A one-dimensional mixture of three Bose gases with contact repulsion

Spinless particles fill an infinite line, with ħ = 1, total density 1 and pair potentials λc δ(x − x′). We bound the ground-state energy per particle, E, at λ = 0.05, 0.1, 0.5 and 2.

Species | Density | Mass | c with A | c with B | c with C
A (boson) | 0.5 | 1 | 2 | 1 | 0
B (boson) | 0.1 | 1 | 1 | 4 | 1
C (boson) | 0.4 | 2 | 0 | 1 | 2

Bounds on E and e(γ) are rounded outwards (lower ones down, upper ones up). Gaps come from the printed numbers.

A Lieb–Liniger gas of density n, inverse mass μ and coupling g has the energy density μn³e(γ)/2, with γ = g/(μn). Here e rises from γ at weak coupling to π²/3, and is enclosed from its integral equation, at the unrounded γ. The lowest state of any symmetry is bosonic, so this is a lower bound for any set of species that share μ and g. Split H into such pieces, where the μ's of those that hold a species add to at most its 1/mass, and the g's of those that hold a pair to at most its λc. The pieces' energies add to a lower bound.

λ | Piece | n | μ | g | γ | e(γ) ≥ | Energy
0.05 | AB | 0.6 | 0.49 | 0.05 | 0.170 | 0.14217 | 0.007524
0.05 | BC | 0.5 | 0.27 | 0.05 | 0.370 | 0.28352 | 0.004784
0.05 | A | 0.5 | 0.51 | 0.05 | 0.196 | 0.16171 | 0.005155
0.05 | B | 0.1 | 0.24 | 0.1 | 4.17 | 1.6180 | 0.000194
0.05 | C | 0.4 | 0.23 | 0.05 | 0.543 | 0.39235 | 0.002888
So E ≥ 0.02054.
0.1 | AB | 0.6 | 0.52 | 0.1 | 0.321 | 0.25011 | 0.014046
0.1 | BC | 0.5 | 0.27 | 0.1 | 0.741 | 0.50519 | 0.008525
0.1 | A | 0.5 | 0.48 | 0.1 | 0.417 | 0.31366 | 0.009410
0.1 | B | 0.1 | 0.21 | 0.2 | 9.52 | 2.2759 | 0.000239
0.1 | C | 0.4 | 0.23 | 0.1 | 1.09 | 0.68098 | 0.005012
So E ≥ 0.03723.
0.5 | AB | 0.6 | 0.54 | 0.5 | 1.54 | 0.8797 | 0.05130
0.5 | BC | 0.5 | 0.31 | 0.5 | 3.23 | 1.409 | 0.02730
0.5 | A | 0.5 | 0.46 | 0.5 | 2.17 | 1.109 | 0.03188
0.5 | B | 0.1 | 0.15 | 1 | 66.7 | 3.101 | 0.00023
0.5 | C | 0.4 | 0.19 | 0.5 | 6.58 | 1.992 | 0.01211
So E ≥ 0.1228.
2 | AB | 0.6 | 0.59 | 2 | 5.65 | 1.869 | 0.1191
2 | BC | 0.5 | 0.408 | 2 | 9.80 | 2.296 | 0.0585
2 | A | 0.5 | 0.41 | 2 | 9.76 | 2.293 | 0.0588
2 | B | 0.1 | 0.002 | 4 | 20000 | 3.288 | 3×10⁻⁶
2 | C | 0.4 | 0.092 | 2 | 54.3 | 3.060 | 0.0090
So E ≥ 0.245.

From above, a group of species shares one Lieb–Liniger wavefunction, with μ averaged over its particles and g over its pairs. Groups that overlap are independent, and add the mean field λc n n′ for each two of their species. Separate domains divide the line; n is then the density inside one, and its energy is weighted by its share.

λ | Group | Domain (share) | n | μ | g | γ | e(γ) ≤ | Energy
0.05 | A | 1 (1) | 0.5 | 1 | 0.1 | 0.200 | 0.1647 | 0.010294
0.05 | B | 1 (1) | 0.1 | 1 | 0.2 | 2.00 | 1.051 | 0.000526
0.05 | C | 1 (1) | 0.4 | 0.5 | 0.1 | 0.500 | 0.3660 | 0.005856
Mean field adds 0.004500, so E ≤ 0.02118.
0.1 | A | 1 (1) | 0.5 | 1 | 0.2 | 0.400 | 0.3030 | 0.018938
0.1 | B | 1 (1) | 0.1 | 1 | 0.4 | 4.00 | 1.585 | 0.000793
0.1 | C | 1 (1) | 0.4 | 0.5 | 0.2 | 1.00 | 0.6393 | 0.010229
Mean field adds 0.009000, so E ≤ 0.03896.
0.5 | A | 1 (1) | 0.5 | 1 | 1 | 2.00 | 1.051 | 0.06569
0.5 | B | 1 (1) | 0.1 | 1 | 2 | 20.0 | 2.725 | 0.00136
0.5 | C | 1 (1) | 0.4 | 0.5 | 1 | 5.00 | 1.769 | 0.02830
Mean field adds 0.04500, so E ≤ 0.1404.
2 | A | 1 (0.83) | 50/83 | 1 | 4 | 6.64 | 2.001 | 0.1815
2 | C | 1 (0.83) | 40/83 | 0.5 | 4 | 16.6 | 2.629 | 0.0611
2 | B | 2 (0.17) | 10/17 | 1 | 8 | 13.6 | 2.514 | 0.0435
So E ≤ 0.287.

Method | λ = 0.05 | λ = 0.1 | λ = 0.5 | λ = 2
E ≥, pieces of one species (0.1 s per λ) | 0.01666 | 0.02995 | 0.0953 | 0.179
E ≥, pieces of up to two species (0.05 s) | 0.02054 | 0.03723 | 0.1228 | 0.245
E ≥, pieces of up to three species (0.05 s) | 0.02054 | 0.03723 | 0.1228 | 0.245
E ≤, all independent | 0.02118 | 0.03896 | 0.1404 | 0.360
E ≤, one group | 0.02330 | 0.04449 | 0.1819 | 0.497
E ≤, all apart | 0.04586 | 0.08540 | 0.3131 | 0.708
E ≤, best grouping | 0.02118 | 0.03896 | 0.1404 | 0.287
best gap/upper bound | 3.0% | 4.4% | 13% | 15%